A sum of squares for a compass model on a tree of eight sites

Each site has a spin ½ with Pauli matrices X, Y, Z, and a string is a product of these. Enclose the lowest eigenvalue E₀ of
  (a) H = X₁X₂ + Z₂Z₃ + X₃X₄ + Y₃Y₅ + Z₅Z₆ + X₆X₇ + Z₇Z₈
  (b) H = −X₁X₂ − Z₂Z₃ − X₃X₄ − Y₃Y₅ − 2Z₅Z₆ − X₆X₇ − 2Z₇Z₈
  (c) H = 3X₁X₂ + 3Y₂Y₃ + 2Z₃Z₄ + 2X₃X₅ − 2Z₅Z₆ − 2X₆X₇ + 2Z₇Z₈

Bounds are rounded outwards (lower ones down, upper ones up). Unless stated otherwise, percentages come from the rounded numbers as printed.

(a) Giving each term its own lowest eigenvalue, E₀ ≥ −7. The aim is to write the energy as a constant plus squares A†A, whose means cannot be negative. In A†A, two strings with real coefficients leave a cross term only if they commute, and a relative factor i reverses that. Take
  A₁ = 4 + 5Z₅Z₆ − 3iY₃X₅Z₆ + 2iX₆Y₇Z₈
    A₁†A₁ = 54 + 40Z₅Z₆ + 30Y₃Y₅ − 20Z₅Y₆Y₇Z₈
  A₂ = 1 + 2Z₂Z₃ + 2iX₁Y₂Z₃
    A₂†A₂ = 9 + 4Z₂Z₃ + 8X₁X₂
  A₃ = 5 + 2Z₂Z₃ + 4X₃X₄ + 2Y₃Y₅
    A₃² = 49 + 20Z₂Z₃ + 40X₃X₄ + 20Y₃Y₅
  A₄ = 2X₆ + 3X₇ − iZ₅Y₆ − 2iY₇Z₈
    A₄†A₄ = 18 + 12X₆X₇ + 4Z₅Z₆ + 12Z₇Z₈ + 4Z₅Y₆Y₇Z₈
Let W = 2A₁†A₁ + 15A₂†A₂ + 3A₃² + 10A₄†A₄, and compare it with the energy term by term:
operator | coefficient in W | in 120H
X₁X₂ | 15·8 = 120 | 120
Z₂Z₃ | 15·4 + 3·20 = 120 | 120
X₃X₄ | 3·40 = 120 | 120
Y₃Y₅ | 2·30 + 3·20 = 120 | 120
Z₅Z₆ | 2·40 + 10·4 = 120 | 120
X₆X₇ | 10·12 = 120 | 120
Z₇Z₈ | 10·12 = 120 | 120
Z₅Y₆Y₇Z₈ | 2·(−20) + 10·4 = 0 | 0
1 | 2·54 + 15·9 + 3·49 + 10·18 = 570 | 0
So 120H = W − 570. As ⟨W⟩ ≥ 0, E₀ ≥ −19/4 = −4.75.

For an upper bound, start from the uniform mixture with X₁X₂ = X₃X₄ = Z₅Z₆ = Z₇Z₈ = −1. With c = cos θ and s = sin θ, U = exp(iθG/2) has U†PU = cP + i·sPG if P anticommutes with G. Apply U in turn for
  G = Z₃X₄Y₅, c₁ = 15/17, s₁ = −8/17
  G = X₆Y₇Z₈, c₂ = 15/17, s₂ = −8/17
  G = X₁Y₂Z₃, c₃ = 12/13, s₃ = 5/13
Only products of the fixed strings have nonzero means in the starting state, so ⟨X₁X₂⟩ = −c₃ = −12/13, ⟨Z₂Z₃⟩ = −s₃ = −5/13, ⟨X₃X₄⟩ = −c₁c₃ = −180/221, ⟨Y₃Y₅⟩ = s₁c₃ = −96/221, ⟨Z₅Z₆⟩ = −c₁c₂ = −225/289, ⟨X₆X₇⟩ = s₂ = −8/17, ⟨Z₇Z₈⟩ = −c₂ = −15/17. This gives ⟨H⟩ = −12/13 − 5/13 − 180/221 − 96/221 − 225/289 − 8/17 − 15/17 ≤ −4.6880.

Hence −4.75 ≤ E₀ ≤ −4.6880, a gap of 1.3% of the trial energy's depth below the spectrum's mean (at 0). Numerically (uncertified) E₀ ≈ −4.7046, so the lower bound has 73% of the slack. Of the unrounded lower bound's slack in the ground state, in shares rounded to add up, the squares in turn hold 35%, 27%, 10%, 28%.

(b) Term by term, E₀ ≥ −9. Take
  A₁ = 8 − 8Z₅Z₆ − 3iY₃X₅Z₆ + 2iX₆Y₇Z₈
    A₁†A₁ = 141 − 128Z₅Z₆ − 48Y₃Y₅ + 32Z₅Y₆Y₇Z₈
  A₂ = X₁X₂ − 3Z₂Z₃ + 3iX₁Y₂Z₃
    A₂†A₂ = 19 − 6Z₂Z₃ − 18X₁X₂
  A₃ = 4 − 2Z₂Z₃ − 3X₃X₄ − Y₃Y₅
    A₃² = 30 − 16Z₂Z₃ − 24X₃X₄ − 8Y₃Y₅
  A₄ = 4X₆ − 9X₇ + 2iZ₅Y₆ − 8iY₇Z₈
    A₄†A₄ = 165 − 72X₆X₇ − 16Z₅Z₆ − 144Z₇Z₈ − 32Z₅Y₆Y₇Z₈
Let W = A₁†A₁ + 4A₂†A₂ + 3A₃² + A₄†A₄:
operator | in W | in 72H
X₁X₂ | 4·(−18) = −72 | −72
Z₂Z₃ | 4·(−6) + 3·(−16) = −72 | −72
X₃X₄ | 3·(−24) = −72 | −72
Y₃Y₅ | −48 + 3·(−8) = −72 | −72
Z₅Z₆ | −128 − 16 = −144 | −144
X₆X₇ | −72 | −72
Z₇Z₈ | −144 | −144
Z₅Y₆Y₇Z₈ | 32 − 32 = 0 | 0
1 | 141 + 4·19 + 3·30 + 165 = 472 | 0
So 72H = W − 472. Thus E₀ ≥ −59/9 ≥ −6.5556.

For an upper bound, start from the uniform mixture with X₁X₂ = X₃X₄ = Z₅Z₆ = Z₇Z₈ = 1. Apply U in turn for
  G = Z₂Y₃X₄, c₁ = 15/17, s₁ = 8/17
  G = Y₃X₅Z₆, c₂ = 24/25, s₂ = 7/25
  G = X₆Y₇Z₈, c₃ = 24/25, s₃ = −7/25
Then ⟨X₁X₂⟩ = c₁ = 15/17, ⟨Z₂Z₃⟩ = s₁c₂ = 192/425, ⟨X₃X₄⟩ = c₁c₂ = 72/85, ⟨Y₃Y₅⟩ = s₂ = 7/25, ⟨Z₅Z₆⟩ = c₂c₃ = 576/625, ⟨X₆X₇⟩ = −s₃ = 7/25, ⟨Z₇Z₈⟩ = c₃ = 24/25. This gives ⟨H⟩ = −15/17 − 192/425 − 72/85 − 7/25 − 2·(576/625) − 7/25 − 2·(24/25) ≤ −6.5043.

Hence −6.5556 ≤ E₀ ≤ −6.5043, a gap of 0.79% of the trial energy's depth below the spectrum's mean (at 0). Numerically E₀ ≈ −6.5147, so the lower bound has 80% of the slack. The squares hold 30%, 31%, 35%, 4%.

(c) Term by term, E₀ ≥ −16. Take
  A₁ = 4 + 2Y₂Y₃ + 3Z₃Z₄ + 2X₃X₅
    A₁² = 33 + 16Y₂Y₃ + 24Z₃Z₄ + 16X₃X₅
  A₂ = 10 + 9X₁X₂ + 5Y₂Y₃
    A₂² = 206 + 180X₁X₂ + 100Y₂Y₃
  A₃ = 4 − 5Z₅Z₆ − 2iX₃Y₅Z₆ − 2iX₆Y₇Z₈
    A₃†A₃ = 49 − 40Z₅Z₆ + 20X₃X₅ − 20Z₅Y₆Y₇Z₈
  A₄ = 2X₆ − 3X₇ + iZ₅Y₆ + 2iY₇Z₈
    A₄†A₄ = 18 − 12X₆X₇ − 4Z₅Z₆ + 12Z₇Z₈ + 4Z₅Y₆Y₇Z₈
Let W = 5A₁² + A₂² + 2A₃†A₃ + 10A₄†A₄:
operator | in W | in 60H
X₁X₂ | 180 | 180
Y₂Y₃ | 5·16 + 100 = 180 | 180
Z₃Z₄ | 5·24 = 120 | 120
X₃X₅ | 5·16 + 2·20 = 120 | 120
Z₅Z₆ | 2·(−40) + 10·(−4) = −120 | −120
X₆X₇ | 10·(−12) = −120 | −120
Z₇Z₈ | 10·12 = 120 | 120
Z₅Y₆Y₇Z₈ | 2·(−20) + 10·4 = 0 | 0
1 | 5·33 + 206 + 2·49 + 10·18 = 649 | 0
So 60H = W − 649. Thus E₀ ≥ −649/60 ≥ −10.8167.

For an upper bound, take these blocks side by side (unnormalized, with Z = 1 on ↑):
  |↑⟩ + |↓⟩ on site 1, with ⟨X₁⟩ = 1
  4|↑↑↑⟩ + |↑↓↑⟩ − |↑↓↓⟩ − 4|↓↑↑⟩ + |↓↓↑⟩ + |↓↓↓⟩ on sites 2, 3 and 5, with ⟨X₂⟩ = −8/9, ⟨Z₃⟩ = 7/9, ⟨Z₅⟩ = 8/9, ⟨Y₂Y₃⟩ = ⟨X₃X₅⟩ = −4/9
  |↓⟩ on site 4, with ⟨Z₄⟩ = −1
  7|↑↑↓⟩ − 3|↑↓↑⟩ − |↓↑↑⟩ + 2|↓↓↓⟩ on sites 6, 7 and 8, with ⟨Z₆⟩ = 53/63, ⟨X₆X₇⟩ = 34/63, ⟨Z₇Z₈⟩ = −53/63
A term's mean is the product of its parts' means in the blocks. This gives ⟨H⟩ = 3·(−8/9) + 3·(−4/9) + 2·(7/9)·(−1) + 2·(−4/9) − 2·(8/9)·(53/63) − 2·(34/63) + 2·(−53/63) = −6068/567 ≤ −10.7019.

Hence −10.8167 ≤ E₀ ≤ −10.7019, a gap of 1.1% of the trial energy's depth below the spectrum's mean (at 0). Numerically E₀ ≈ −10.7444, so the lower bound has 63% of the slack. The squares hold 23%, 16%, 26%, 35%.